Lowest level of a polyomino of 13 squares with free and hard walls

· · A · · ·
· B C · · ·
· D E · · ·
· F G H I J
K L M · · ·

In the union of these 13 unit squares, a particle has the energy ∫|∇ψ|² + ∮αψ², so that ∂ψ/∂n + αψ = 0 on the boundary. Here α = ∞ (hard, ψ = 0) along the right of M; and α = 0 (free, or Neumann) on every other wall. Bound the lowest eigenvalue λ, in the continuum. How does λ respond to a change of one wall?

Bounds are rounded outwards (lower ones down, upper ones up). Gaps come from the printed bounds.

Along a straight run of squares, the energy per unit probability is at least the lowest level of an interval with the same length and end coefficients.

direction | runs | length | α at the ends | level ≥
along x | A | 1 | 0, 0 | 0
along x | BC, DE | 2 | 0, 0 | 0
along x | FGHIJ | 5 | 0, 0 | 0
along x | KLM | 3 | 0, ∞ | 0.2741
along y | ACEGM | 5 | 0, 0 | 0
along y | BDFL | 4 | 0, 0 | 0
along y | H, I, J, K | 1 | 0, 0 | 0

No square's two runs are cheaper than A's, so slicing gives only λ ≥ 0.

From above, try a piecewise bilinear ψ with these corner values:

 ·  · 19 19  ·  ·  ·
 · 16 17 18  ·  ·  ·
 · 15 15 15  ·  ·  ·
 · 12 11  9  7  9 10
10  9  7  0  8  9 10
10  9  6  0  ·  ·  ·

Summed over A to M, ∫|∇ψ|² = (16 + 16 + 40 + 76 + 160 + 88 + 400 + 250 + 16 + 6 + 6 + 40 + 256)/6 = 685/3 and ∫ψ² = (11998 + 8938 + 9526 + 6358 + 5704 + 3466 + 1834 + 1396 + 2458 + 3252 + 3252 + 2182 + 508)/36 = 15218/9. So λ ≤ 2055/15218 ≤ 0.1351.

Hersch's method gives each shared edge its own number p, and adds p∫ψ² over that edge to the energy on one side and −p∫ψ² on the other, which changes nothing in total. Each square then separates into intervals with these Robin coefficients at their ends (α at walls), and λ is at least the lowest square's level. The table gives each interval's two coefficients and its ground state, with rounded constants and coordinates measured within the square, and adds up the exact levels, each rounded down.

square | x ends: ground state | y ends: ground state | level ≥
A | (0, 0): 1 | (0.07, 0): cos(0.262(1−y)) | 0.0683
B | (0, −0.03): cosh(0.174x) | (0.11, 0): cos(0.326(1−y)) | −0.0304 + 0.1060 = 0.0756
C | (0.03, 0): cos(0.172(1−x)) | (0.12, −0.07): cos(0.202y − 0.54) | 0.0297 + 0.0409 = 0.0706
D | (0, −0.02): cosh(0.142x) | (0.23, −0.11): cos(0.302y − 0.65) | −0.0202 + 0.0910 = 0.0708
E | (0.02, 0): cos(0.141(1−x)) | (0.19, −0.12): cos(0.215y − 0.72) | 0.0198 + 0.0461 = 0.0659
F | (0, 0.15): cos(0.378x) | (0.2, −0.23): cosh(0.277y + 0.91) | 0.1427 − 0.0768 = 0.0659
G | (−0.15, −0.26): cosh(0.654x − 0.23) | (1.02, −0.19): cos(0.703y − 0.97) | −0.4279 + 0.4946 = 0.0667
H | (0.26, −0.15): cos(0.262x − 0.78) | (0, 0): 1 | 0.0684
I | (0.15, −0.07): cos(0.260x − 0.52) | (0, 0): 1 | 0.0676
J | (0.07, 0): cos(0.262(1−x)) | (0, 0): 1 | 0.0683
K | (0, 0.07): cos(0.262x) | (0, 0): 1 | 0.0683
L | (−0.07, 0.42): cos(0.535x + 0.13) | (0, −0.2): cosh(0.463y) | 0.2865 − 0.2141 = 0.0724
M | (−0.42, ∞): sin(1.25(1−x)) | (0, −1.02): cosh(1.22y) | 1.5514 − 1.4796 = 0.0718

Hence λ ≥ 0.0659, set by E and F. Subdividing tightens this. Each row below uses the optimal p on its grid for the lower bound, and Rayleigh–Ritz with piecewise biquadratic functions for the upper one. Graded parts grow as 1:3:5:… from both ends.

parts per side | numbers p | functions | lower | upper | gap/upper | time
1 | 15 | 72 | 0.0693 | 0.1149 | 40% | 10 ms
2 equal | 82 | 248 | 0.0798 | 0.1090 | 27% | 40 ms
4 graded | 372 | 912 | 0.0902 | 0.1035 | 13% | 50 ms
8 graded | 1576 | 3488 | 0.0955 | 0.1013 | 5.7% | 0.2 s
16 graded | 6480 | 13632 | 0.0980 | 0.1004 | 2.4% | 0.9 s

With a single wall changed, the same two methods give these enclosures of λ, for six of the twelve walls.

wall | α | lower | upper
bottom of KLM | 0 → ∞ | 0.1319 | 0.1351
top of B | 0 → ∞ | 0.1787 | 0.1839
bottom of HIJ | 0 → ∞ | 0.1378 | 0.1382
top of A | 0 → ∞ | 0.1582 | 0.1633
right of ACE | 0 → ∞ | 0.2150 | 0.2206
right of J | 0 → ∞ | 0.1184 | 0.1206